The hyperfine ground state of a metal ion with 12 nuclei

A spin 1, S₁, has H = Σ A S₁·I (model values, MHz) with 1 × ⁵¹V (I = 7/2, A = 50), 2 × ¹⁹F (I = 1/2, A = 40), 2 × ¹⁴N (I = 1, A = 30), 1 × ¹⁴N (I = 1, A = 20), 2 × ¹H (I = 1/2, A = 15) and 4 × ¹H (I = 1/2, A = 12). Bound the lowest energy E₀.

Bounds are rounded outwards (lower ones down, upper ones up), term by term in the sums for δ. Errors come from the printed bounds.

E₀ is at least the sum of the minima of H's parts, and for spins a ≤ b a dot product lies between −a(b+1) and ab. Nucleus by nucleus, E₀ ≥ −50×1×(7/2 + 1) − 2×40×(1/2)×(1 + 1) − 2×30×1×(1 + 1) − 20×1×(1 + 1) − 2×15×(1/2)×(1 + 1) − 4×12×(1/2)×(1 + 1) = −543.

Call the groups' total spins S₂ to S₇. A star of bonds has no sign problem, so by Perron–Frobenius the ground state has each at its largest size, K = 7/2 for S₂, 2×1/2 = 1 for S₃, 2×1 = 2 for S₄, 1 for S₅, 2×1/2 = 1 for S₆ and 4×1/2 = 2 for S₇. Lieb–Mattis gives its total spin, S = |7/2 + 1 + 2 + 1 + 1 + 2 − 1| = 19/2. The collinear state gives E₀ ≤ −1×(50×7/2 + 40×1 + 30×2 + 20×1 + 15×1 + 12×2) = −334, and group by group E₀ ≥ −50×1×(7/2 + 1) − 40×1×(1 + 1) − 30×1×(2 + 1) − 20×1×(1 + 1) − 15×1×(1 + 1) − 12×1×(2 + 1) = −501.

Slice the couplings into nested layers, each with one coupling to a sum of spins S(…):
  10 S₁·S₂ ≥ −10×1×(7/2 + 1) = −45
  10 S₁·S(2,3) ≥ −10×1×(9/2 + 1) = −55
  10 S₁·S(2,3,4) ≥ −10×1×(13/2 + 1) = −75
  5 S₁·S(2,3,4,5) ≥ −5×1×(15/2 + 1) = −42.5
  3 S₁·S(2…6) ≥ −3×1×(17/2 + 1) = −28.5
  12 S₁·S(2…7) ≥ −12×1×(21/2 + 1) = −138
So E₀ ≥ −384.

Split S₁ into 2 spins 1/2, and minimize each alone. For spin 1/2 and A > 0 the ground state has every group up and the central spin down, mixed with single flip-flops. Its energy is −ΣAK/2 − δ, where the secular equation reads δ = Σ A²K/(2ΣAK + 2δ − A). Here 2ΣAK = 668 and A²K = 50²×7/2 = 8750, 40²×1 = 1600, 30²×2 = 1800, 20²×1 = 400, 15²×1 = 225, 12²×2 = 288. The right side falls with δ, so upper and lower bounds alternate, starting from half the largest A:
  δ ≤ 25 gives δ ≥ 8750/668 + 1600/678 + 1800/688 + 400/698 + 225/703 + 288/706 ≥ 13.09 + 2.35 + 2.61 + 0.57 + 0.32 + 0.4 = 19.34
  δ ≥ 19.34 gives δ ≤ 8750/656.68 + 1600/666.68 + 1800/676.68 + 400/686.68 + 225/691.68 + 288/694.68 ≤ 13.33 + 2.4 + 2.67 + 0.59 + 0.33 + 0.42 = 19.74
  δ ≤ 19.74 gives δ ≥ 8750/657.48 + 1600/667.48 + 1800/677.48 + 400/687.48 + 225/692.48 + 288/695.48 ≥ 13.308 + 2.397 + 2.656 + 0.581 + 0.324 + 0.414 = 19.68
  δ ≥ 19.68 gives δ ≤ 8750/657.36 + 1600/667.36 + 1800/677.36 + 400/687.36 + 225/692.36 + 288/695.36 ≤ 13.311 + 2.398 + 2.658 + 0.582 + 0.325 + 0.415 = 19.689
So E₀ ≥ −2×(668/4 + 19.689) = −373.378.

From above, couple spins of sizes a and b to c (a ⊗ b → c), step by step. In a coupled state Sᵢ acts as gᵢS(X) (projection theorem), with g = 1 at first. Joining X to Y adds the energy G times the product S(X)·S(Y), where G = Σ A gᵢgⱼ over the bonds between them:
  Align S(2,3,4,5) to 15/2: g = 2/15 for spin 1, 4/15 for spin 2 and 7/15 for spin 7/2.
  Align S(6,7) to 3: g = 1/3 for spin 1 and 2/3 for spin 2.
  S₁ with S(2,3,4,5), 1 ⊗ 15/2 → 13/2: product (48.75 − 2 − 63.75)/2 = −8.5, G = 50×(7/15) + 40×(2/15) + 30×(4/15) + 20×(2/15) = 118/3, energy −1003/3; g scales by (2 − 8.5)/48.75 = −2/15 and 17/15.
  S(1…5) with S(6,7), 13/2 ⊗ 3 → 19/2: product (99.75 − 48.75 − 12)/2 = 19.5, G = 15×(−2/15)×(1/3) + 12×(−2/15)×(2/3) = −26/15, energy −33.8.
So E₀ ≤ −1003/3 − 33.8 = −5522/15, with S = 19/2.

Diagonalizing 28 states certifies −373.09 ≤ E₀ ≤ −373.08 MHz. Measured from the upper end, and relative to the 39.08 that it gains below the collinear state, the errors are 435% for nuclei, 327% for groups, 28% for layers, 0.76% for δ and 13% for the coupled state. At total Sᶻ = 19/2, ⟨Sᶻ⟩ ≈ −0.883 for S₁, 3.422 for S₂, 0.986 for S₃, 1.984 for S₄, 0.996 for S₅, 0.998 for S₆ and 1.997 for S₇.